Freezing one spin at a time: a lower bound for a C₁₄H₁₄ dication with one hexagon in the Hubbard model

The neutral parent is C₁₄H₁₄, with the SMILES [CH2]c1cccc([CH2])c1C(C=C)=CC=C. Its 14 carbons, numbered in that order, have one π orbital each, and the 14 bonds are 1–2–…–7, 8–9–10–11, 12–13–14, 2–8, 6–8 and 9–12. The Hamiltonian is H = −t Σ hᵢⱼ + U Σ nᵢ↑nᵢ↓, where hᵢⱼ = Σσ (c†ᵢσ cⱼσ + h.c.) hops along a bond. Here t = 1 and U = 4, so energies are in units of t.

We bound E₀, the lowest energy of this finite lattice model with 12 π electrons, from below using only 14×14 matrices.

Bounds are rounded outwards (lower ones down, upper ones up), unless marked “about”. Gaps and percentages come from the printed numbers.

The Hückel levels are ±2.355, ±1.818, ±1.414, ±1.300, ±1.091, ±0.521 and 0 (twice), so 12 free electrons close a shell below a gap of 0.521. Minimizing the one-body part and the interaction separately gives about −17.00. From above, the best determinant found, which breaks spin symmetry with |n↑ − n↓| up to 0.87, gives −8.103 and a matrix-product state of bond dimension 200 gives E₀ ≤ −10.124, a correlation energy of 2.021.

Every multiplet has a state with six electrons of each spin. Write H = H↑ + H↓, where H↑ has the up spins' one-body terms and half of the interaction. The down electrons don't move in H↑ (a Falicov–Kimball model), so its minimum is found by freezing them on six atoms, raising those by 2, and filling the lowest six levels. H↓ has the same minimum. There are 3,003 patterns, in 1,663 symmetry classes, and all were bounded in interval arithmetic in 0.2 s. These are the lowest eight and the highest two. A bond is cut if just one of its ends holds a frozen electron.

frozen on | equivalent patterns | bonds cut | moving electrons there | energy ≥
{1, 3, 5, 7, 12, 14} | 1 | 9 | 0.78 | −5.8576
{1, 3, 7, 8, 12, 14} | 2 | 10 | 0.80 | −5.8214
{1, 3, 5, 7, 8, 14} | 1 | 10 | 0.81 | −5.8130
{1, 3, 7, 10, 12, 14} | 2 | 9 | 0.77 | −5.8013
{1, 3, 5, 7, 10, 14} | 1 | 9 | 0.78 | −5.7769
{1, 3, 5, 7, 11, 14} | 1 | 8 | 0.76 | −5.7726
{1, 3, 5, 7, 8, 11} | 1 | 10 | 0.80 | −5.7724
{1, 3, 7, 8, 10, 14} | 2 | 10 | 0.80 | −5.7501
{3, 4, 5, 8, 9, 12} | 1 | 6 | 1.24 | −4.5231
{2, 4, 6, 9, 10, 13} | 1 | 13 | 1.23 | −4.4696

With {1, 3, 5, 7, 12, 14} frozen, the filled levels are −2.110, −1.392, −0.789, −0.732, −0.686 and −0.149, and the next is 0.961. Before rounding, the filled levels add up to the table's first energy, so E₀ ≥ 2×(−5.8576) = −11.7152. That closes 77% of the distance from −17.00 to the upper bound and leaves 79% of the correlation energy.

Nothing yet makes the frozen and the moving electrons share one density, as the two spins do at Sᶻ = 0 in any multiplet. Adding Σ wᵢ(nᵢ↑ − nᵢ↓) to H↑ and subtracting it from H↓ leaves H unchanged, and keeps the halves mirror images. A moving electron now pays wᵢ and a frozen one −wᵢ. The table gives mean densities per spin and atom for the pattern above, each rounded on its own, and tuned values of w, with w₁ = 0.

equivalent atoms | frozen | moving | trial state | w
1, 7 | 1 | 0.09 | 0.42 | 0
2, 6 | 0 | 0.70 | 0.43 | 0.21
3, 5 | 1 | 0.17 | 0.39 | 0.11
4 | 0 | 0.79 | 0.43 | 0.15
8 | 0 | 0.45 | 0.41 | 0.13
9 | 0 | 0.67 | 0.42 | 0.16
10 | 0 | 0.49 | 0.48 | 0.16
11 | 0 | 0.63 | 0.48 | 0.06
12 | 1 | 0.16 | 0.41 | 0.09
13 | 0 | 0.79 | 0.45 | 0.15
14 | 1 | 0.11 | 0.45 | 0.04

lowest patterns now | bonds cut | filled levels' sum ≥ | Σw over the pattern | energy ≥
{2, 3, 5, 6, 13, 14} | 7 | −4.5451 | 0.83 | −5.3751
{1, 2, 6, 9, 13, 14} | 9 | −4.6051 | 0.77 | −5.3751
{1, 2, 4, 6, 7, 10} | 8 | −4.6428 | 0.73 | −5.3728
{1, 3, 7, 10, 12, 14} | 9 | −4.9726 | 0.4 | −5.3726
{2, 3, 5, 6, 12, 14} | 9 | −4.6026 | 0.77 | −5.3726
{1, 2, 4, 6, 7, 9} | 9 | −4.6413 | 0.73 | −5.3713

So E₀ ≥ 2×(−5.3751) = −10.7502, and the gap shrinks by 61%, to 31% of the correlation energy. For other U and electron numbers N the same steps give:

U | N | a lowest pattern at w = 0 | bonds cut | E₀ ≥ | with tuned w | E₀ ≤ (determinant)
−4 | 12 | {2, 4, 6, 9, 11, 13} | 14 | −33.226 | −32.668 | −30.478
0.5 | 12 | {1, 3, 5, 7, 12, 14} | 9 | −16.010 | −15.765 | −15.671
2 | 12 | {1, 3, 5, 7, 12, 14} | 9 | −13.706 | −12.947 | −11.775
8 | 12 | {1, 3, 5, 7, 12, 14} | 9 | −9.623 | −8.749 | −5.463
16 | 12 | {1, 3, 7, 11, 13, 14} | 6 | −8.175 | −7.624 | −4.444
4 | 10 | {1, 7, 10, 11, 14} | 4 | −13.146 | −11.868 | −9.382
4 | 14 | {1, 3, 5, 7, 8, 10, 13} | 13 | −8.870 | −8.870 | −6.478